Two-sided bounds on the three lowest D° levels of charges −1/2, −1, +3 with masses 10, 1, ∞

Particles 1, 2 and 3 have charges −1/2, −1, +3 and masses 10, 1, ∞, and move in continuous space. With ħ = 1,
H = p₁²/20 + p₂²/2 − 1.5/r₁ − 3/r₂ + 0.5/r₁₂,
where r₁ and r₂ are measured from particle 3.
The D° sector has L = 2 and odd parity. It has no s orbitals, so its continuum starts at E∞ = −2.8125, the 2p energy of the pair (1, 3). Enclose its lowest levels E₁ ≤ E₂ ≤ E₃, relative to the binding energies Bₖ = E∞ − Eₖ.

Bounds and the final ranges are rounded outwards (lower ends down, upper ends up). Gaps, shortfalls and percentages in the text come from the printed numbers, unless stated otherwise.

Dropping the repulsion. Removing the positive term 0.5/r₁₂ lowers every level and leaves the hydrogenic energies −11.25/n₁² − 4.5/n₂², of which those with both particles above 2p lie in the continuum. So E₁ ≥ −3.3125 (2p3d), E₂ ≥ −3.0938 (2p4d), E₃ ≥ −2.9925 (2p5d) and E₄ ≥ −2.9375 (2p6d). Particle 1's orbital is named first, and the two are coupled to L = 2. The radial functions begin 2p ∝ r₁ exp(−7.5r₁), 3d ∝ r₂² exp(−r₂), 4d ∝ r₂²(1 − 0.25r₂) exp(−0.75r₂), 5d ∝ r₂²(1 − 0.4r₂ + 0.0343r₂²) exp(−0.6r₂) and 6d ∝ r₂²(1 − 0.5r₂ + (1/14)r₂² − 0.00298r₂³) exp(−0.5r₂).

Bazley's projection. Part of the repulsion can be put back: summed over the lowest j of these states, Cauchy–Schwarz gives 1/r₁₂ ≥ Σ |m⟩(D⁻¹)ₘₙ⟨n| with Dₘₙ = ⟨m|r₁₂|n⟩. For 2p3d, 2p4d, 2p5d and 2p6d,
D ≈ [3.52, −1.12, −0.440, −0.258; −1.12, 7.01, −2.06, −0.808; −0.440, −2.06, 11.5, −3.17; −0.258, −0.808, −3.17, 17.0],
0.5D⁻¹ ≈ [0.153, 0.0289, 0.0127, 0.00607; 0.0289, 0.0821, 0.0179, 0.00769; 0.0127, 0.0179, 0.0500, 0.0104; 0.00607, 0.00769, 0.0104, 0.0318],
whose diagonal keeps 92%, 88%, 84% and 76% of their mean repulsions 0.166, 0.0934, 0.0598 and 0.0416. Adding such a matrix, unrounded, to the j energies and diagonalizing gives the bounds below, for some of the j tried. States left out keep their energies, and are named in brackets where they set a bound.
j | up to | E₁ ≥ | E₂ ≥ | E₃ ≥ | E₄ ≥
1 | 2p3d | −3.1704 | −3.0938 (2p4d) | −2.9925 (2p5d) | −2.9375 (2p6d)
2 | 2p4d | −3.1666 | −3.0147 | −2.9925 (2p5d) | −2.9375 (2p6d)
3 | 2p5d | −3.1656 | −3.0129 | −2.9413 | −2.9375 (2p6d)
4 | 2p6d | −3.1651 | −3.0122 | −2.9409 | −2.9044 (2p7d)
5 | 2p7d | −3.1648 | −3.0118 | −2.9405 | −2.9016
14 | 2p16d | −3.1642 | −3.0112 | −2.9399 | −2.9010

Temple and Lehmann. Take the bound on E₄ as ρ = −2.901. No level lies between E₃ and ρ, so (H − E₃)(H + 2.901) ≥ 0. Any ψ with ⟨H⟩ < −2.901 and variance σ² then gives E₃ ≥ ⟨H⟩ − σ²/(−2.901 − ⟨H⟩). Temple's bound uses the third Rayleigh–Ritz function, and Lehmann's the function that maximizes the right-hand side, among
ψ = [Aw₂P(Ω) + Aw₁P(Ω − 2)] exp(−7.5r₁ − 0.5r₂) + [Aw₂P(Ω − 1) + Aw₁P(Ω − 2)] exp(−7.5r₁ − 1.6r₂) + [Aw₂P(Ω − 2) + Aw₁P(Ω − 3)] exp(−7.5r₁ − 4.9r₂),
where wⱼ = xⱼ + iyⱼ, A = w₁z₂ − z₁w₂, and each P(n) is any polynomial of degree n in r₁, r₂, r₁₂ (absent for n < 0). For φ = Aw₂ exp(−7.5r₁ − 0.5r₂), with θᵢ the angle at particle i,
Hφ/φ ≈ −2.9375 − 1.5/r₂ + 0.5/r₁₂,
[H, r₁₂]φ/φ ≈ −3.2/r₁₂ + 0.75 cos θ₁ + 0.5 cos θ₂ + w₁/(w₂r₁₂),
so a factor 1 + (5/22)r₁₂ cancels φ's pole at r₁₂ = 0. The table gives the Ritz upper bound, that function's variance, the two lower bounds, and the gap from Lehmann to Ritz.
Ω | terms | Ritz | σ² | Temple | Lehmann | gap/B₃ | seconds
1 | 5 | −2.65 | 0.328 | – | – | – | 0.02
2 | 17 | −2.93762 | 4.93e-6 | −2.93776 | −2.93773 | 8.8e-4 | 0.09
3 | 43 | −2.9376240 | 3.94e-7 | −2.937635 | −2.9376331 | 7.3e-5 | 0.2
4 | 89 | −2.93762413 | 2.54e-8 | −2.93762483 | −2.93762469 | 4.5e-6 | 0.5
5 | 161 | −2.93762413582 | 2.571e-9 | −2.937624207 | −2.937624188 | 4.2e-7 | 1
6 | 265 | −2.93762413593 | 3.38e-10 | −2.9376241452 | −2.9376241425 | 5.3e-8 | 4
Up to Ω = 1 the Ritz value exceeds −2.901, so no lower bound is given. Interval arithmetic certifies −2.9376241425 ≤ E₃ ≤ −2.93762413593, and the upper bound gives the scale B₃ ≈ 0.1251.

A certificate of 10 terms:
ψ = (1 − 0.3334r₂ − 0.0005665r₁₂ + 0.02389r₂²) Aw₂ exp(−7.5r₁ − 0.5r₂) + (−0.1052r₂ + 0.1124r₁₂ − 0.1459r₁r₂ + 0.1453r₁r₁₂) Aw₂ exp(−7.5r₁ − 1.6r₂) + (−0.04025 − 0.181r₁) Aw₁ exp(−7.5r₁ − 1.6r₂)
has ⟨H⟩ ≈ −2.9376234 and σ² ≈ 1.47e-6. Subtracting 1.47e-6/0.0366234 gives E₃ ≥ −2.937664, which is 3.2e-4 B₃ short of the upper bound. Refitting without each term in turn, with unrounded coefficients, multiplies the shortfall by 1400, 1600, 1.3, 1700, 2.4, 3.6, 1.9, 1.9, 1.3, 1.8.

Lehmann's bound on E₃ at Ω = 4, with other proved values of ρ, each rounded down, and its shortfall from the upper bound −2.93762413593:
level that ρ bounds, and how | ρ | E₃ ≥ | shortfall/B₃
E₄, no repulsion | −2.9375 | −2.93779 | 0.0013
E₄, as above | −2.901 | −2.93762469 | 4.4e-6
Lehmann's method can also skip a level. Bazley gives E₅ ≥ −2.8775, and if (H − E)(H + 2.8775) is negative on a two-dimensional space, then two levels lie in between, so E₃ > E. At Ω = 4 that gives E₃ ≥ −2.93762448, and cuts the shortfall from 4.4e-6 to 2.8e-6 B₃.
Taking E∞ for ρ, as if no level lay between, would return −2.874, which exceeds the upper bound and is false.

Level 2. The lower bound on E₃, rounded down, now serves as ρ = −2.9377, with
ψ = [Aw₂P(Ω) + Aw₁P(Ω − 2)] exp(−7.5r₁ − 0.81r₂) + [Aw₂P(Ω − 1) + Aw₁P(Ω − 2)] exp(−7.5r₁ − 1.4r₂) + [Aw₂P(Ω − 2) + Aw₁P(Ω − 3)] exp(−7.5r₁ − 2.4r₂). Its first term has Hφ/φ ≈ −3.14055 − 0.57/r₂ + 0.5/r₁₂.
Ω | terms | Ritz | σ² | Temple | Lehmann | gap/B₂ | seconds
1 | 5 | −2.991 | 0.00863 | −3.16 | −3.064 | 0.37 | 0.02
2 | 17 | −3.00762 | 5.56e-4 | −3.0156 | −3.00841 | 0.0040 | 0.09
3 | 43 | −3.0080492 | 1.11e-5 | −3.00821 | −3.0080587 | 4.9e-5 | 0.2
4 | 89 | −3.00805394 | 1.13e-7 | −3.0080556 | −3.00805426 | 1.6e-6 | 0.5
5 | 161 | −3.008053973 | 2.85e-9 | −3.008054014 | −3.008054001 | 1.4e-7 | 1
At Ω = 2, by the unrounded values, Lehmann gives up about 7.7e-4 in ⟨H⟩ to cut σ² from 5.56e-4 to 1.07e-4. So −3.008054001 ≤ E₂ ≤ −3.008053973, and the upper bound gives the scale B₂ ≈ 0.1956.

A certificate of 9 terms:
ψ = (1 − 0.281r₂ + 0.0357r₂² − 0.00346r₂³) Aw₂ exp(−7.5r₁ − 0.81r₂) + (−0.734 − 0.21r₂ + 0.0442r₁₂ − 0.0038r₁₂²) Aw₂ exp(−7.5r₁ − 1.4r₂) + (−0.0479r₁) Aw₁ exp(−7.5r₁ − 1.4r₂)
has ⟨H⟩ ≈ −3.007815 and σ² ≈ 2.39e-5. Subtracting 2.39e-5/0.070115 gives E₂ ≥ −3.00816, which is 5.4e-4 B₂ short of the upper bound. Refitted without each term in turn, the shortfall grows by factors of 2.7, 2.1, 2.0, 5.2, 1.9, 2.0, 4.8, 1.5, 1.8.

What mattered for E₂. With the space at Ω = 4 restricted in one way at a time, the unrounded bounds lie this far from the unrounded Ritz value at Ω = 5, in units of B₂:
restriction | terms | Ritz above | Lehmann below
full space | 89 | 1.5e-7 | 1.4e-6
without exp(−7.5r₁ − 1.4r₂) | 59 | 2.9e-5 | 3.0e-5
without exp(−7.5r₁ − 2.4r₂) | 75 | 1.0e-6 | 2.5e-6
no r₁₂ in P | 46 | 7.1e-5 | 0.0026
even powers of r₁₂ in P | 59 | 2.0e-6 | 2.8e-4
P linear in r₁₂ | 72 | 2.9e-7 | 1.9e-5
P quadratic in r₁₂ | 84 | 1.5e-7 | 1.7e-6
only the factor Aw₂ | 65 | 2.2e-5 | 3.9e-4
exact cusps for each factor and exponential | 52 | 5.0e-6 | 6.6e-5

Level 1. The lower bound on E₂, rounded down, now serves as ρ = −3.009, with
ψ = [Aw₂P(Ω) + Aw₁P(Ω − 2)] exp(−7.5r₁ − 1.1r₂) + [Aw₂P(Ω − 1) + Aw₁P(Ω − 2)] exp(−7.5r₁ − 2.2r₂) + [Aw₂P(Ω − 2) + Aw₁P(Ω − 3)] exp(−7.5r₁ − 4.3r₂). Its first term has Hφ/φ ≈ −3.4175 + 0.3/r₂ + 0.5/r₁₂.
Ω | terms | Ritz | σ² | Temple | Lehmann | gap/B₁ | seconds
0 | 1 | −3.12 | 0.0169 | −3.28 | −3.28 | 0.46 | 0.02
1 | 5 | −3.1585 | 0.00211 | −3.173 | −3.1619 | 0.0098 | 0.02
2 | 17 | −3.160254 | 1.17e-4 | −3.16103 | −3.160335 | 2.3e-4 | 0.1
3 | 43 | −3.1602899 | 2.29e-6 | −3.160306 | −3.1602927 | 8.1e-6 | 0.3
4 | 89 | −3.1602903963 | 3.84e-8 | −3.16029066 | −3.16029052 | 3.6e-7 | 0.7
5 | 161 | −3.1602904000 | 2.30e-9 | −3.160290416 | −3.160290412 | 3.5e-8 | 2
At Ω = 2, by the unrounded values, Lehmann gives up about 1.8e-4 in ⟨H⟩ to cut σ² from 1.17e-4 to 3.96e-5. So −3.160290412 ≤ E₁ ≤ −3.1602904000, and the upper bound gives the scale B₁ ≈ 0.3478.

A certificate of 8 terms:
ψ = (r₂ − 0.0836r₂² − 0.105r₁r₂ + 0.105r₁r₁₂ + 0.0152r₂³) Aw₂ exp(−7.5r₁ − 1.1r₂) + (1.34 + 0.678r₂ + 0.276r₂r₁₂) Aw₂ exp(−7.5r₁ − 2.2r₂)
has ⟨H⟩ ≈ −3.1602643 and σ² ≈ 1.843e-5. Subtracting 1.843e-5/0.1512643 gives E₁ ≥ −3.160387, which is 2.8e-4 B₁ short of the upper bound. Refitted without each term in turn, the shortfall grows by factors of 53, 2.5, 2.1, 2.1, 3.6, 86, 5.9, 2.9.

Where the slack in E₁ is. By quadrature, each range of the larger distance holds these shares of the Ritz function's probability and variance:
max(r₁, r₂) | probability at Ω = 4 | σ² at Ω = 2 | σ² at Ω = 4
below 0.1 | < 0.1% | < 0.1% | 0.2%
0.1 to 0.7 | < 0.1% | 60.5% | 45.7%
0.7 to 4 | 50.2% | 30.1% | 44.8%
4 to 10 | 49.6% | 7.3% | 7.8%
above 10 | 0.2% | 2.1% | 1.5%

Bazley's slack. At j = 14, with an eigenvector of about 0.980 2p3d − 0.19 2p4d − 0.047 2p5d − 0.023 2p6d + …, the bound E₁ ≥ −3.1642 falls short of the best upper bound by 0.011 B₁. By the unrounded bounds, adding the single state 3p3d recovers 0.066% of the shortfall, 3d3p 0.45%, 3p4d 0.0032%, 3d4p 0.0075%, 3d4f 1.2% and 4p3d 0.0063%. These gains needn't add, and these states together recover 1.8%.

What follows. Far out, particle 2 feels −2.5/r, so B = 3.125/ν² defines an effective quantum number ν. The last 3 columns show how far each lower bound falls short of the best upper one, divided by that level's scale.
k | Bₖ | ν | no repulsion | Bazley | Lehmann
1 | 0.3477904000 to 0.3477904120 | 2.9975 to 2.9976 | 0.44 | 0.011 | 3.5e-8
2 | 0.195553973 to 0.195554001 | 3.9975 to 3.9976 | 0.44 | 0.016 | 1.4e-7
3 | 0.12512413593 to 0.12512414250 | 4.9975 to 4.9976 | 0.44 | 0.018 | 5.3e-8